A one-dimensional cluster A₃B₃ with contact forces

The real line holds three bosons A of mass 4 and three bosons B of mass 1. H = Σpᵢ²/2mᵢ + Σgᵢⱼδ(xᵢ − xⱼ) over 15 pairs (ħ = 1), where g(AA) = −4, g(AB) = −1 and g(BB) = 1. Is A₃B₃ stable, and where is the bottom E of its spectrum?

Decimal bounds, including those on the margin of stability, are rounded outwards (lower ones down, upper ones up). Percentages come from the printed bounds.

A pair of reduced mass μ has the cusp exp(−κ|x|), with κ = −μg: κ(AA) = 4 × 2 = 8, κ(AB) = 1 × 4/5 = 4/5 and κ(BB) = −1 × 1/2 = −1/2. So A₂ is bound at −½ × 8 × 4 = −16 and AB is bound at −½ × 4/5 × 1 = −2/5.

Hall–Post: the internal kinetic energy is the sum of the pairs' relative ones with weights (mᵢ + mⱼ)/15, and each weight divides that pair's energy. Dropping the BB repulsion leaves E ≥ −3 × 16/(8/15) − 9 × (2/5)/(1/3) = −504/5 = −100.8000.

Barta: E is at least the least Hψ/ψ of any positive ψ. The product ψ of the 15 cusps cancels every δ, and decays in each gap at the rate a = Σκ of the pairs spanning it. With vᵢ = −∂ᵢ ln ψ/mᵢ, the ten orderings up to reflection have
ordering | a | v | Hψ/ψ = −Σ½mv² | probability, rounded to sum to 1
AAABBB | 92/5, 104/5, 36/5, 19/5, 7/5 | −23/5, −3/5, 17/5, 17/5, 12/5, 7/5 | −379/5 | 0.1115
AABABB | 92/5, 104/5, 19, 19/5, 7/5 | −23/5, −3/5, 9/5, 19/5, 12/5, 7/5 | −387/5 | 0.0423
AABBAB | 92/5, 104/5, 19, 91/5, 7/5 | −23/5, −3/5, 9/5, 4/5, 21/5, 7/5 | −2031/25 | 0.0088
AABBBA | 92/5, 104/5, 19, 91/5, 92/5 | −23/5, −3/5, 9/5, 4/5, −1/5, 23/5 | −2183/25 | 0.0007
ABAABB | 92/5, 91/5, 19, 19/5, 7/5 | −23/5, 1/5, −1/5, 19/5, 12/5, 7/5 | −1879/25 | 0.0483
ABABAB | 92/5, 91/5, 19, 91/5, 7/5 | −23/5, 1/5, −1/5, 4/5, 21/5, 7/5 | −79 | 0.0101
ABABBA | 92/5, 91/5, 19, 91/5, 92/5 | −23/5, 1/5, −1/5, 4/5, −1/5, 23/5 | −2127/25 | 0.0008
ABBAAB | 92/5, 91/5, 19, 91/5, 7/5 | −23/5, 1/5, −4/5, 1/5, 21/5, 7/5 | −79 | 0.0101
BAAABB | 7/5, 91/5, 19, 19/5, 7/5 | −7/5, −21/5, −1/5, 19/5, 12/5, 7/5 | −1727/25 | 0.6349
BAABAB | 7/5, 91/5, 19, 91/5, 7/5 | −7/5, −21/5, −1/5, 4/5, 21/5, 7/5 | −1823/25 | 0.1325
The least value, in AABBBA, proves E ≥ −2183/25 = −87.3200. The probabilities go as 1/Πa, and averaging with their unrounded values gives E ≤ −71.3159.

The v need not be a gradient. Squaring ∂ᵢ + mᵢvᵢ proves E ≥ −max Σ½mv² whenever the separation speeds of two neighbours, before and after their exchange, add up to at least −2g: 8 for AA, 2 for AB and −2 for BB. The optimum rounds to this, with v reversed and negated in mirror images.
ordering | v | Σ½mv²
AAABBB | −4.48, −0.48, 3.52, 2.91, 1.91, 0.91 | 71.85455
AABABB | −4.45, −0.45, 1.11, 3.72, 2.28, 1.28 | 71.72125
AABBAB | −4.4, −0.4, 1.45, 0.45, 3.89, 1.67 | 71.85115
AABBBA | −4.31, −0.31, 1.81, 0.81, −0.19, 4.03 | 71.81035
ABAABB | −4.4, −0.62, −0.18, 3.82, 2.36, 1.36 | 71.8714
ABABAB | −4.35, −0.3, −0.15, 0.55, 4.01, 1.73 | 71.7429
ABABBA | −4.27, 0.02, −0.1, 0.9, −0.1, 4.18 | 71.8408
ABBAAB | −4.26, −0.22, −1.22, 0.08, 4.08, 1.79 | 71.97125
BAAABB | −2.38, −4.16, −0.16, 3.84, 2.64, 1.64 | 71.8154
BAABAB | −2.08, −4.13, −0.13, 0.87, 4.07, 2.03 | 71.8795
In BAAABB, for instance, BA has −1.78 + 3.78 = 2 with ABAABB, AA has 2 × 4 = 8, AB has −1.2 + 3.2 = 2 with BAABAB and BB has 2 × (−1) = −2. Hence E ≥ −71.97125.

For an upper bound, let the rate in a gap depend freely on the two groups that it separates: a = 18.1 for A–A₂B₃, 1.8 for B–A₃B₂, 20.5 for A₂–AB₃, 18.5 for AB–A₂B₂, 4.3 for B₂–A₃B, 7.1 for A₃–B₃ and 19.4 for A₂B–AB₂.
ordering | probability | v | Σ½mv² | contacts Σga
AAABBB | 0.1411 | −4.525, −0.6, 3.35, 2.8, 2.5, 1.8 | 72.78 | −72.4 − 82 − 7.1 + 4.3 + 1.8 = −155.4
AABABB | 0.0516 | −4.525, −0.6, 1.1, 3.775, 2.5, 1.8 | 75.52 | −72.4 − 20.5 − 19.4 − 4.3 + 1.8 = −114.8
AABBAB | 0.0120 | −4.525, −0.6, 1.1, 0.9, 4.175, 1.8 | 79.16 | −72.4 − 20.5 + 19.4 − 18.5 − 1.8 = −93.8
AABBBA | 0.0012 | −4.525, −0.6, 1.1, 0.9, 0.4, 4.525 | 83.71 | −72.4 − 20.5 + 19.4 + 18.5 − 18.1 = −73.1
ABAABB | 0.0572 | −4.525, −0.4, −0.225, 3.775, 2.5, 1.8 | 74.38 | −18.1 − 18.5 − 77.6 − 4.3 + 1.8 = −116.7
ABABAB | 0.0133 | −4.525, −0.4, −0.225, 0.9, 4.175, 1.8 | 78.02 | −18.1 − 18.5 − 19.4 − 18.5 − 1.8 = −76.3
ABABBA | 0.0013 | −4.525, −0.4, −0.225, 0.9, 0.4, 4.525 | 82.57 | −18.1 − 18.5 − 19.4 + 18.5 − 18.1 = −55.6
ABBAAB | 0.0133 | −4.525, −0.4, −0.9, 0.225, 4.175, 1.8 | 78.02 | −18.1 + 18.5 − 19.4 − 74 − 1.8 = −94.8
BAAABB | 0.5753 | −1.8, −4.175, −0.225, 3.775, 2.5, 1.8 | 69.83 | −1.8 − 74 − 77.6 − 4.3 + 1.8 = −155.9
BAABAB | 0.1337 | −1.8, −4.175, −0.225, 0.9, 4.175, 1.8 | 73.47 | −1.8 − 74 − 19.4 − 18.5 − 1.8 = −115.5
The unrounded entries give E ≤ −71.5659, and sums of 3, 8 and 24 such functions, which lack in–out correlation between identical particles, give −71.5786, −71.5934 and −71.5968 (1.1 s).

Against E ≤ −71.5968, relative gaps are 41% for Hall–Post, 22% for Barta and 0.33% for the unrounded v, whose bound is −71.8305 (40 ms). Dropping the BB repulsion lowers that to −74.905. Uncertified, the optimum's multipliers (and the trial state) give probability 0.503 (0.565) to BAAABB, 0.204 (0.148) to AAABBB and 0.118 (0.132) to BAABAB, the trial state's three likeliest orderings, while ⟨δ⟩ is 10.75 (10.75) for AA, 1.88 (1.88) for AB and 0.77 (0.89) for BB.

The same bound on the fragments gives thresholds of at least −70.1577 for B + A₃B₂, at least −67.6236 for B₂ + A₃B, −64 for A₃ + B₃, at least −19.1092 for A + A₂B₃, at least −18.9660 for AB + A₂B₂, at least −18.2081 for A₂B + AB₂ and at least −16.7130 for A₂ + AB₃. So A₃B₃ is stable, by at least 1.4391, or about 2.0% of |E|.